Orientation of BrCP in 100 kV/cm and 2 GW/cm²

Treat BrCP as a rigid linear rotor with B = 1.971 GHz. A static field of 100 kV/cm acts on its dipole of 0.36 D, and a nonresonant laser of 2 GW/cm², polarized along that field, acts on its polarizability anisotropy of 7.9 Å³ (B3LYP/def2-TZVPPD). The coupling is 0.5034 GHz per D·kV/cm and 0.3163 GHz per Å³·GW/cm². In units of B, rounded, with constants dropped and nuclear spin ignored,

H = J² − 9.19 cos θ − 2.54 cos²θ,

where θ is the angle between axis and field. The angular momentum J has projection M = 0 on the field. Bound the lowest energy E in this sector, and its ⟨cos θ⟩. All claims are about this model, not about experiment.

Bounds, including derived ones and the tabulated min U and max U, are rounded outwards (lower ones down, upper ones up). Slacks come from the printed numbers.

Put c = cos θ and write the state's θ dependence as f(c). Then H takes f to −(1 − c²)f″ + 2cf′ + (−9.19c − 2.54c²)f. Dropping the derivatives gives E ≥ −11.73, from c = 1. The field-free state f = 1 has ⟨c⟩ = 0 and ⟨c²⟩ = 1/3, so E ≤ −0.846.

For f = exp(∫W dc) the local energy is

U = −9.19c − 2.54c² + 2cW − (1 − c²)(W′ + W²),

and Barta's inequalities put E between its least and greatest values on [−1, 1]. The least is concave in W, so finding a good polynomial W is a convex problem.

W = 2.3 gives U = −5.29 − 4.59c + 2.75c², with minimum −7.205 at c = 0.83.

W = 2.6184 − 0.306c gives U ≈ −6.55002 − 2.35074c + 3.30438c² − 1.60246c³ + 0.09364c⁴, with minima −7.1054 at c = 0.63 and −7.1052 at c = 1.

W = 2.7514 − 0.5864c + 0.1568c² gives U ≈ −6.983802 − 0.773958c + 2.064298c² − 2.415747c³ + 1.182118c⁴ − 0.183895c⁵ + 0.024586c⁶, with minima −7.08923 at c = 0.4 and −7.08930 at c = 0.89.

In the table, Ritz's upper bound uses a polynomial f of one degree more than W. Degree 25 gives E ≤ −7.08551060, which is 6.24 below the field-free state's energy. Slack is the distance from min U up to that bound, relative to 6.24. The moments are those of the dual optimum, an uncertified distribution on the lowest points of U.

degree of W | min U | slack | max U | Ritz | ⟨c⟩ | ⟨c²⟩ | time
0 | −7.21 | 2.0% | 2.1 | −5.5 | 0.807 | 0.651 | 30 ms
1 | −7.106 | 0.33% | 0.9 | −6.81 | 0.798 | 0.671 | 50 ms
2 | −7.0894 | 0.062% | −0.3 | −7.057 | 0.798 | 0.674 | 80 ms
3 | −7.0866 | 0.017% | −1.2 | −7.0838 | 0.798 | 0.674 | 100 ms
5 | −7.08565 | 0.0022% | −2.9 | −7.0855090 | 0.798 | 0.675 | 200 ms
7 | −7.085537 | 0.00042% | −4.2 | −7.08551060 | 0.798 | 0.675 | 200 ms
10 | −7.0855145 | 6.3×10⁻⁵% | −5.7 | −7.08551060 | 0.798 | 0.675 | 600 ms

The state of degree 25 has ⟨c⟩ = 0.798 and ⟨c²⟩ = 0.675. Altogether −7.0855145 ≤ E ≤ −7.08551060, or about −13.97 GHz for BrCP. Barta's lower bound is closer than Ritz's upper one at degree 0, 1, 2 and 3. The constant W = 9.19/2 would make U flat, and the bound exact, if the cos²θ coupling were W² ≈ 21.1 in place of 2.54.

E is concave in the coupling x = 9.19 of cos θ, with slope −⟨cos θ⟩. Lower bounds on either side (each from its own W), with the Ritz bound at x (rounded up), therefore enclose the slope. W of degree 0 gives E ≥ −4.83 at x = 6.19 and E ≥ −9.66 at 12.19, so (−4.83 + 7.08)/3 ≤ ⟨cos θ⟩ ≤ (−7.08 + 9.66)/3, or 0.75 ≤ ⟨cos θ⟩ ≤ 0.86. W of degree 1 gives E ≥ −4.76 at x = 6.19 and E ≥ −9.54 at 12.19, so (−4.76 + 7.08)/3 ≤ ⟨cos θ⟩ ≤ (−7.08 + 9.54)/3, or 0.773 ≤ ⟨cos θ⟩ ≤ 0.820. W of degree 10 gives E ≥ −7.061581 at x = 9.16 and E ≥ −7.109457 at 9.22, so (−7.061581 + 7.08551)/0.03 ≤ ⟨cos θ⟩ ≤ (−7.08551 + 7.109457)/0.03, or 0.79763 ≤ ⟨cos θ⟩ ≤ 0.79824. The mean dipole of BrCP along the field is between 0.28714 and 0.28737 D.

Gaps and ratios use the printed bounds unless stated. Intermediate decimals and uncertified values are each rounded from full precision. The final lower bound is the table's at degree 10.